Density-matrix conditions for a 10-site piece of the triangular lattice in the attractive Hubbard model

The sites, with one orbital each, lie on a triangular grid:

     1
   2   3   4   5
 6   7       8   9
      10

The 14 nearest-neighbour bonds are 1–2–3–4–5, 6–7, 8–9, 1–3, 2–6, 2–7, 3–7, 4–8, 5–8, 5–9 and 7–10. The Hamiltonian is H = −t Σ hᵢⱼ + U Σ nᵢ↑nᵢ↓, where hᵢⱼ = Σσ (c†ᵢσ cⱼσ + h.c.) hops along a bond. Here t = −1 and U = −6, so energies are in units of |t|.

We bound E₀, the lowest energy of this finite lattice model with eight electrons and any spin, by minimizing ⟨H⟩ under conditions that every two-electron density matrix obeys. The dual solutions are verified in interval arithmetic.

Bounds are rounded outwards (lower ones down, upper ones up, after a tiny safety margin that can shift even round values). Gaps, gains and their percentages come from the printed numbers.

The one-electron levels are −2.133, −1.601, −1.404, −1, −0.809, 0, 0.352, 0.920, 2.532 and 3.143, so eight free electrons close a shell below a gap of 0.191. The best determinant found gives E₀ ≤ −27.562 and a Lanczos vector of spin 0 over 44,100 determinants gives E₀ ≤ −28.799, a correlation energy of 1.237.

Averaged over spin rotations and the symmetry (5↔8), the one- and two-electron density matrices have 1883 distinct entries, which fix ⟨H⟩ and are tied by ⟨Σnᵢ⟩ = 8 and ⟨c†c(Σnᵢ − 8)⟩ = 0. Condition D asks for ⟨A†A⟩ ≥ 0 for every combination A of products cc, which gives blocks of 55 singlet and 45 triplet pairs. Alone, it lets all 28 electron pairs take the ground state of two electrons with the one-body terms divided by 7. That energy is at least −6.0434 for a singlet and −0.5335 for a triplet, so E₀ ≥ 28×(−6.0434) = −169.2152. This puts 2.53 electrons in one orbital.

Q does the same for c†c†, and G for c†c less a constant, with 100 charge and 100 spin operators. T1 and T2 ask for ⟨A†A + AA†⟩ ≥ 0 with A made of ccc or of c†cc, in which three-electron terms cancel. Here their terms lie on at most two sites or on one of the 20 connected triples. Symmetry splits the blocks further.

conditions | largest block | seconds | E₀ ≥ | gap/correlation energy
DQ | 46 | 3.0 | −169.061 | 11339%
DG | 82 | 4.2 | −29.288 | 40%
DQG | 82 | 4.2 | −29.272 | 38%
DQG + T1 | 107 | 4.7 | −29.218 | 34%
DQG + T2 terms within a bond | 82 | 4.8 | −29.246 | 36%
DQG + T2 terms on any two sites | 228 | 6.6 | −29.044 | 20%
DQG + T1 + T2 | 330 | 15 | −28.940 | 11%

The optima found violate the missing conditions by these lowest eigenvalues, for A with a unit vector of coefficients over distinct products of spin orbitals.

optimum | Q (singlet, triplet) | G (charge, spin) | T1 (spin ½, 3/2) | T2 (spin ½, 3/2)
D | −1.4, −1.4 | −7.3, −7.6 | −2.3, −2.3 | −7.6, −7.6
DQ | imposed | −3.0, −3.0 | −0.47, −0.42 | −3.0, −3.0
DG | −0.056, −0.017 | imposed | −0.089, −0.048 | −0.088, −0.064
DQG | imposed | imposed | −0.066, −0.044 | −0.076, −0.060
DQG + T1 | imposed | imposed | imposed | −0.063, −0.044

A most violated T2 operator at the DQG optimum has 1%, 70% and 29% of its weight on one, two and three sites. Of the 0.332 that T1 and T2 gain together, T1 alone brings 16% and T2 within bonds 8%. Taking one block out of DQG lowers its unrounded bound by 139.366 for G's spin block, 0.135 for D's singlets, 0.035 for G's charge block, 0.014 for Q's singlets and 0.002 for D's triplets, and by under 0.001 for Q's triplets. Some of the uncertified optimal moments compare with the symmetry-averaged trial state's as follows.

moment | DQ | DQG | all five | trial state
⟨n₁⟩ | 0.799 | 0.451 | 0.390 | 0.286
⟨n₂⟩ | 0.903 | 1.347 | 1.329 | 1.375
⟨n₃⟩ | 0.861 | 0.918 | 0.880 | 0.783
⟨n₄⟩ | 0.813 | 0.744 | 0.712 | 0.707
⟨n₅⟩ | 0.916 | 1.082 | 1.180 | 1.309
⟨n₁↑n₁↓⟩ | 2.786 | 0.185 | 0.156 | 0.109
⟨n₂↑n₂↓⟩ | 3.139 | 0.598 | 0.585 | 0.609
⟨n₃↑n₃↓⟩ | 2.990 | 0.384 | 0.359 | 0.315
⟨n₄↑n₄↓⟩ | 2.829 | 0.307 | 0.285 | 0.282
⟨n₅↑n₅↓⟩ | 3.190 | 0.485 | 0.526 | 0.585
⟨h₁₂⟩ | −0.146 | −0.665 | −0.616 | −0.591
⟨h₁₃⟩ | −0.143 | −0.440 | −0.410 | −0.308
⟨h₂₃⟩ | −0.140 | −0.586 | −0.584 | −0.569
⟨h₂₆⟩ | −0.149 | −0.706 | −0.667 | −0.660
⟨h₂₇⟩ | −0.143 | −0.614 | −0.595 | −0.575
⟨S₁·S₂⟩ | −0.009 | −0.027 | −0.027 | −0.028
⟨S₁·S₃⟩ | −0.008 | −0.019 | −0.018 | −0.015
⟨S₂·S₃⟩ | −0.008 | −0.023 | −0.026 | −0.027
⟨S₂·S₆⟩ | −0.009 | −0.032 | −0.032 | −0.033
natural occupation 3 | 0.992 | 1.440 | 1.504 | 1.641
natural occupation 4 | 0.976 | 1.373 | 1.451 | 1.519
natural occupation 5 | 0.887 | 0.742 | 0.734 | 0.627
natural occupation 6 | 0.800 | 0.319 | 0.331 | 0.323

As the electron number N varies, the first three rungs give these lower bounds.

N | best determinant | trial spin | E₀ ≤ | DQ | DG | DQG | last gap/correlation energy
4 | −14.060 | 0 | −14.838 | −37.285 | −14.972 | −14.972 | 17%
5 | −16.072 | 1/2 | −16.887 | −61.217 | −18.618 | −18.617 | 212%
6 | −20.923 | 0 | −21.933 | −91.166 | −22.222 | −22.220 | 28%
7 | −22.858 | 1/2 | −23.920 | −127.118 | −25.782 | −25.775 | 175%
8 | −27.562 | 0 | −28.799 | −169.061 | −29.288 | −29.272 | 38%
9 | −29.527 | 1/2 | −30.739 | −216.979 | −32.719 | −32.690 | 161%
10 | −33.827 | 0 | −35.378 | −270.001 | −36.033 | −35.986 | 39%